Casimir inequalities for the spin-(1, 5/2) Heisenberg ladder with staggered dimerization

Each cell n ∈ ℤ has spins aₙ and bₙ of lengths 1 and 5/2 (ħ = 1), and

H = Σₙ [4 bₙ·aₙ₊₁ + aₙ·bₙ₊₁ − 8 aₙ·bₙ].

Bound the ground-state energy per cell, e, in exact rationals by adding angular momenta.

Bounds and percentage ranges are rounded outwards (lower ends down, upper ends up). The gap and percentages come from the printed bounds.

Averaged over n, let x = ⟨bₙ·aₙ₊₁⟩, y = ⟨aₙ·bₙ₊₁⟩ and z = ⟨aₙ·bₙ⟩, so that e = 4x + y − 8z. A block here is two groups of spins, with one coupling inside each and one between them. The pairs in a group of total length A add up to [A(A + 1) − Σs(s + 1)]/2, and groups of lengths A ≥ B have a scalar product in [−B(A + 1), AB]. A block's lowest level is a linear inequality on the means, and a linear program combines these.

Single bonds give x ≥ −7/2, y ≥ −7/2 and z ≤ 5/2, so e ≥ −14 − 7/2 − 20 = −75/2 = −37.5.

Blocks of three spins:
- a₂·(b₁ + b₃) ≥ −1×(5 + 1), so x + y ≥ −6 (the last optimum had −7).
Then e = 3x + (x + y) − 8z ≥ −21/2 − 6 − 20 = −73/2 = −36.5. An optimal point is x = −7/2, y = −5/2, z = 5/2. Such blocks of four, five or six gain nothing in x, y and z alone.

All two-group blocks of up to six among seven consecutive spins (ordered a₁, b₁, a₂, …), with 12 unknowns, stay at −73/2.

From above, take products of blocks in which two groups at full length are coupled to their least total spin. The projection theorem gives the moments, and a bond between blocks has their product. Periods of 1, 2, 3 and 4 cells were searched.
- Single spins, repeated every two cells: point a₁, b₁ up and a₂, b₂ down. Then x = −5/2, y = −5/2 and z = 5/2, so e ≤ −65/2 = −32.5.
- Pairs: nothing lower was found.
- Up to five spins: nothing lower was found.

Numerically, locally translation-invariant density matrices on 6 spins certify e ≥ −34.788 (2 s for the best cluster tried), and a matrix-product state of bond dimension 32 certifies e ≤ −34.374 (3 s). The gap between the rational bounds −73/2 and −65/2 is 4.00, about 12% of |e| ≈ 34.374. By the numerical bounds, the rational lower bound's own error is 42 to 54% of that gap.

The matrix-product state has x = −3.04201, y = −2.58726 and z = 2.45245 (uncertified). Its excess over −73/2 is the sum of each inequality's slack times its multiplier:

inequality | slack | multiplier | product
x ≥ −7/2 | 0.45799 | 3 | 1.3740
x + y ≥ −6 | 0.37073 | 1 | 0.3707
z ≤ 5/2 | 0.04755 | 8 | 0.3804

These products, from the rounded means, add up to 2.1251.